Boundary terms in a cluster bound for the ionic Hubbard model on a chain with four-rings, pentagons and four sites per cell at n = 1/4

Spin-½ electrons move on an infinite one-dimensional lattice with sites A, B, C and D in each cell. Each cell's bonds, with the far end's cell offset in brackets, are of four types:
  α: A–D
  β: B–C
  γ: C–D, A–B(1)
  δ: B–B(1), C–C(1)
Coordination numbers are 2 for A and D, and 4 for B and C.

  H = −Σ_bonds t T_ij + Σ_sites [U d_i + ε n_i],

with T_ij = Σ_σ (c†_iσ c_jσ + h.c.), n_i = n_i↑ + n_i↓ and d_i = n_i↑ n_i↓. Here t = 1 and U = 4; ε = −0.5 on A and D; ε = 0.5 on B and C. There are n = 1/4 electrons per site, or 1 per cell, and e is the ground-state energy per site.

Take the cluster A0 C0 D0 B1 C1 D1, with sites numbered 1 to 6 in that order. Sites are named by position, so B1 is site B of cell 1. Which equalities between the means of equivalent operators raise its lower bound on e most, starting from equal weights?

Bounds are rounded outwards (lower ones down, upper ones up). Gaps and percentages come from the printed numbers.

Averaging a ground state over the lattice's symmetries keeps its energy and gives equivalent terms equal means. The equivalent sites are A ~ D and B ~ C. So if a cluster operator h has the same total coefficient, for each type of term, as one cell of H − μ Σ n_i, then 4e − μ = ⟨h⟩, which is at least the lowest level λ of h over all sectors of particle number and Sᶻ. Each bound has its own best μ, and a cluster's means refer to a mixture of the lowest states of h with the right density. The cluster has the bonds α 13, β 45, γ 14 23 56, δ 25. Equal weights give
  h = −(T_13 + T_45) − (2/3)(T_14 + T_23 + T_56) − 2 T_25 + (8/3)(d_1 + d_2 + d_3 + d_4 + d_5 + d_6) − (1/3)(n_1 + n_3 + n_6) + (1/3)(n_2 + n_4 + n_5) − μ[(2/3)(n_1 + n_2 + n_3 + n_4 + n_5 + n_6)],
and e ≥ −0.7912 at μ ≈ −2.75. The largest sector has 400 states. Some of the means that should agree are (uncertified)
  n_1 0.193, n_3 0.232, n_6 0.070;
  d_2 0.015, d_4 0.002, d_5 0.020;
  n_2 0.393, n_4 0.154, n_5 0.458;
  T_14 0.333, T_23 0.567, T_56 0.353.

Upper bounds come from trial states. Uncorrelated sites, filled at random so as to minimize just the on-site terms, have energy −0.125. A Hartree–Fock state in a doubled cell (local spins up to 0.10, hardly any net spin) gives e ≤ −0.6035. Matrix-product states of bond dimension 16, 40 and 100 give e ≤ −0.6208, −0.6244 and −0.6251. A gap is the distance from a lower bound to −0.6251, relative to the energy −0.125 + 0.6251 = 0.5001 gained over the uncorrelated sites.

If operators F and G are equivalent in the lattice, a multiple of F − G may be added to h, and the best one forces ⟨F⟩ = ⟨G⟩. We write X_ij = Σ_σ (c†_iσ c_jσ + h.c.) n_i,−σ, Y_ij = Σ_σ (c†_iσ c_jσ + h.c.)(n_i,−σ − n_j,−σ)² and R_kij = c†_k↑ c†_k↓ (c_i↓ c_j↑ + c_j↓ c_i↑) + h.c. For the five types of operator whose means disagree most, among simple ones on up to three orbitals, imposing just the most violated relation gives
  T_15 − T_46, with mean 0.334: e ≥ −0.7713;
  n_5 − n_4, with mean 0.304: e ≥ −0.7571;
  T_23 − T_14, with mean 0.234: e ≥ −0.7824;
  n_3 − n_6, with mean 0.162: e ≥ −0.7814;
  T_12 − T_34, with mean 0.139: e ≥ −0.7866.
Each step below makes such trials and keeps the best, reoptimizing all coefficients. An arrow is a translation, and ~ another symmetry.
step | F | G | their sites | ⟨F⟩, ⟨G⟩ before | both after | lower bound | its rise as a share of the starting gap
1 | n_5 | n_4 | C1 ~ B1 | 0.458, 0.154 | 0.303 | −0.7571 | 21%
2 | n_3 | n_6 | D0 → D1 | 0.256, 0.052 | 0.144 | −0.7414 | 9.5%
3 | n_1 | n_3 | A0 ~ D0 | 0.215, 0.144 | 0.165 | −0.7386 | 1.7%
4 | X_54 | X_45 | C1 B1 ~ B1 C1 | 0.075, 0.058 | 0.069 | −0.7380 | 0.4%
5 | Y_15 | Y_46 | A0 C1 ~ B1 D1 | 0.078, 0.069 | 0.075 | −0.7379 | 0.1%
6 | R_412 | R_234 | B1 A0 C0 ~ C0 D0 B1 | 0.055, 0.049 | 0.053 | −0.7378 | 0.1%
7 | Y_23 | Y_14 | C0 D0 ~ A0 B1 | 0.069, 0.062 | 0.065 | −0.7377 | 0.1%
8 | T_46 | T_15 | B1 D1 ~ A0 C1 | 0.453, 0.449 | 0.451 | −0.7377 | 0%

Steps 4, 5, 6, 7 and 8 bring in operators that h did not contain. Rounded to three decimals, the final certificate, at μ = −2.605, adds to h
  0.908(n_5 − n_4) + 0.692(n_3 − n_6) + 0.368(n_1 − n_3) + 0.277(X_54 − X_45) + 0.13(Y_15 − Y_46) + 0.147(R_412 − R_234) + 0.056(Y_23 − Y_14) + 0.068(T_46 − T_15).
With 0, 1, 2, … electrons the lowest levels are about 0.00, −0.346, −0.346, 0.37, 1.64, 3.40, 5.57, 8.82, 12.21, 17.08, 22.69, 29.31, 36.84. The proved minimum gives e ≥ [−0.3457 − 2.605]/4 ≥ −0.7377.

Optimizing the weights of H's terms imposes 10 relations and gives −0.7377. Whole families, with S_i the spin at i, P_ij = c†_i↑ c†_i↓ c_j↓ c_j↑ + h.c. and S_ij = ½ c†_i σ c_j + h.c. (σ being the Pauli matrices), add to that:
family | more relations | lower bound | share of that gap closed
+ T_ij | 2 | −0.7373 | 0.4%
+ n_k T_ij | 12 | −0.7374 | 0.3%
+ n_i n_j | 4 | −0.7374 | 0.3%
+ X_ij | 12 | −0.7374 | 0.3%
+ S_k·S_ij | 12 | −0.7374 | 0.3%
+ R_kij | 12 | −0.7374 | 0.3%
+ S_i·S_j | 4 | −0.7374 | 0.3%
+ Y_ij | 4 | −0.7375 | 0.2%
+ the families on up to two orbitals together | 46 | −0.7367 | 0.9%
+ the families on up to three orbitals together | 122 | −0.7367 | 0.9%
The single families' largest mismatches at the optimized weights are T_46 0.457 against T_15 0.446; n_5 T_14 0.086 against n_4 T_56 0.080; n_1 n_5 0.035 against n_4 n_6 0.030; X_51 0.055 against X_46 0.051; S_4·S_56 −0.060 against S_5·S_14 −0.064; R_415 0.055 against R_546 0.051; S_4·S_6 −0.023 against S_1·S_5 −0.026; Y_15 0.077 against Y_46 0.071.
The families P_ij, n_i d_j, d_i d_j, d_k T_ij, n_k n_i n_j, n_k S_i·S_j and d_k S_i·S_j, with 60 relations in all, gain next to nothing alone and have no row. The last row took <0.1 s from a warm start, and the eight chosen relations reach 98% of its gain over their starting point.

The gap 0.1116 of the best bound splits among the terms of H by the difference of their uncertified means:
term | coefficient per site | mean in the bound | in the best trial state | part of the gap
d_i on A and D | 2 | 0.0017 | 0.0026 | 0.002
n_i on A and D | −0.25 | 0.1666 | 0.2405 | −0.018
d_i on B and C | 2 | 0.0115 | 0.0069 | −0.009
n_i on B and C | 0.25 | 0.3334 | 0.2595 | −0.018
T_ij on α bonds | −0.25 | 0.3300 | 0.4641 | −0.034
T_ij on β bonds | −0.25 | 0.6502 | 0.4911 | 0.040
T_ij on γ bonds | −0.5 | 0.4606 | 0.4486 | 0.006
T_ij on δ bonds | −0.5 | 0.6587 | 0.3719 | 0.143

Result: −0.7367 ≤ e ≤ −0.6251, a gap of 22%. The lower bound comes from adding the families on up to two orbitals together, by a separate certificate that is not shown. The best mean-field energy found, −0.6035, is too high by 0.0216 to 0.1332.